8 to 51 fermions held together by a power-law potential

N identical fermions move in the three-dimensional continuum at zero total momentum, with H = Σpᵢ²/2m + Σv(rᵢⱼ) over all pairs and v(r) = r³. Units are ħ = m = 1. They have three spin states. Bound the bottom E of the spectrum when these hold 3 + 3 + 2, 5 + 5 + 5, 6 + 6 + 5 or 17 + 17 + 17 particles.

Bounds are rounded outwards (lower ones down, upper ones up), with each boson energy in the summary rounded up. Gaps come from the printed numbers.

Pairs. At zero total momentum H is the sum over pairs of ap² + v with a = 2/N (Hall–Post), so an even pair is above that operator's lowest even level, and an odd pair above its lowest odd one. Even pairs outnumber odd ones by at most Σ(column − row) over the Young diagram whose columns are the spin populations.
Stars. H is also half the sum, over each choice of a central particle, of the others moving independently around it in ap² + v with a = 1/(N − 1) (Lévy-Leblond). They must fill its levels by Pauli's rule. Let Fₙ be the sum of the lowest n states; labels such as 1p count the levels within a partial wave. A spin state with n particles then contributes [(N − n)Fₙ + nFₙ₋₁]/2.
Upper bounds come from determinants of oscillator orbitals, the lowest being exp(−r²/2s), filled in the order x, y, z, xx, xy, xz, yy, …. With Q quanta, their internal kinetic energy is (Q + (3/2)(N − 1))/2s, and their potential energy is a sum of Talmi integrals Iₖ, the means of v in the densities r²ᵏ exp(−r²/2s). As v is convex in r², any tangent α + λr² lies below it, and that solvable problem bounds E from the same side (envelope theory).

N = 3 + 3 + 2. At a = 1/4 the even and odd levels are at least 1.501 and 2.695. The diagram gives 0, so at least 14 of the 28 pairs are odd, and E ≥ 14 × 1.501 + 14 × 2.695 ≥ 58.74. At a = 1/7 the lowest states are at or above 1.073 (1s) and 1.926 (1p ×3), so E ≥ 5 F₃ + 6 F₂ + F₁ = 5 × 4.925 + 6 × 2.999 + 1 × 1.073 ≥ 43.69. The determinant has Q = 5 and ⟨H⟩ = 7.75/s + 12I₀ + 12I₁ + 4I₂. At s = 0.194, I₀, I₁, … ≈ 0.5454, 1.091, 1.745, so ⟨H⟩ ≈ 39.95 + 26.62 and E ≤ 66.57. The tangent at r = 0.961 has α ≈ −0.44375 and λ ≈ 1.4415, so E ≥ 28α + 15.5√(16λ) ≥ 62.01.

N = 5 + 5 + 5. At a = 2/15 the even and odd levels are at least 1.030 and 1.848. The diagram gives −15, so at least 60 of the 105 pairs are odd, and E ≥ 45 × 1.030 + 60 × 1.848 ≥ 157.2. At a = 1/14 the lowest states are at or above 0.708 (1s), 1.270 (1p ×3) and 1.878 (1d ×5), so E ≥ 15 F₅ + 7.5 F₄ = 15 × 6.396 + 7.5 × 4.518 ≥ 129.8. The determinant has Q = 15 and ⟨H⟩ = 18/s + (2067/64)I₀ + (801/16)I₁ + (333/32)I₂ + (117/16)I₃ + (315/64)I₄. At s = 0.146, I₀, I₁, … ≈ 0.3561, 0.7122, 1.139, 1.628, 2.170, so ⟨H⟩ ≈ 123.3 + 81.6 and E ≤ 204.9. The tangent at r = 0.898 has α ≈ −0.3621 and λ ≈ 1.347, so E ≥ 105α + 36√(30λ) ≥ 190.8.

N = 6 + 6 + 5. At a = 2/17 the even and odd levels are at least 0.955 and 1.714. The diagram gives −24, so at least 80 of the 136 pairs are odd, and E ≥ 56 × 0.955 + 80 × 1.714 ≥ 190.6. At a = 1/16 the lowest states are at or above 0.653 (1s), 1.173 (1p ×3) and 1.733 (1d ×5), so E ≥ 11 F₆ + 12 F₅ + 2.5 F₄ = 11 × 7.638 + 12 × 5.905 + 2.5 × 4.172 ≥ 165.3. The determinant has Q = 19 and ⟨H⟩ = 21.5/s + (2447/64)I₀ + (1033/16)I₁ + (321/32)I₂ + (253/16)I₃ + (471/64)I₄. At s = 0.138, I₀, I₁, … ≈ 0.3272, 0.6545, 1.047, 1.496, 1.995, so ⟨H⟩ ≈ 155.8 + 103.6 and E ≤ 259.4. The tangent at r = 0.894 has α ≈ −0.3573 and λ ≈ 1.341, so E ≥ 136α + 43√(34λ) ≥ 241.7.

N = 17 + 17 + 17. At a = 2/51 the even and odd levels are at least 0.4942 and 0.8869. The diagram gives −357, so at least 816 of the 1275 pairs are odd, and E ≥ 459 × 0.4942 + 816 × 0.8869 ≥ 950. At a = 1/50 the lowest states are at or above 0.3299 (1s), 0.5921 (1p ×3), 0.8749 (1d ×5), 0.9106 (2s) and 1.1737 (1f ×7), so E ≥ 51 F₁₇ + 25.5 F₁₆ = 51 × 15.6072 + 25.5 × 14.4335 ≥ 1164. The determinant has Q = 108 and ⟨H⟩ ≈ 91.5/s + 29908 s^(3/2). At s = 0.0839, ⟨H⟩ ≈ 1091 + 727 and E ≤ 1818. The tangent at r = 0.811 has α ≈ −0.2667 and λ ≈ 1.216, so E ≥ 1275α + 183√(102λ) ≥ 1698.

Summary. The first bound puts every pair in the even level. The gap is between the best lower bound and the upper one, relative to the trial state's kinetic energy.
N | no Pauli rule | parity | stars | envelope | upper bound | gap
3 + 3 + 2 | 42.02 | 58.74 | 43.69 | 62.01 | 66.57 | 11% (envelope)
5 + 5 + 5 | 108.1 | 157.2 | 129.8 | 190.8 | 204.9 | 11% (envelope)
6 + 6 + 5 | 129.8 | 190.6 | 165.3 | 241.7 | 259.4 | 11% (envelope)
17 + 17 + 17 | 630 | 950 | 1164 | 1698 | 1818 | 11% (envelope)
Subtracting the energy of a Gaussian state of as many bosons proves that antisymmetry costs at least 62.01 − 42.20 = 19.81 for N = 8, 190.8 − 108.6 = 82.2 for N = 15, 241.7 − 130.4 = 111.3 for N = 17 and 1698 − 633 = 1065 for N = 51.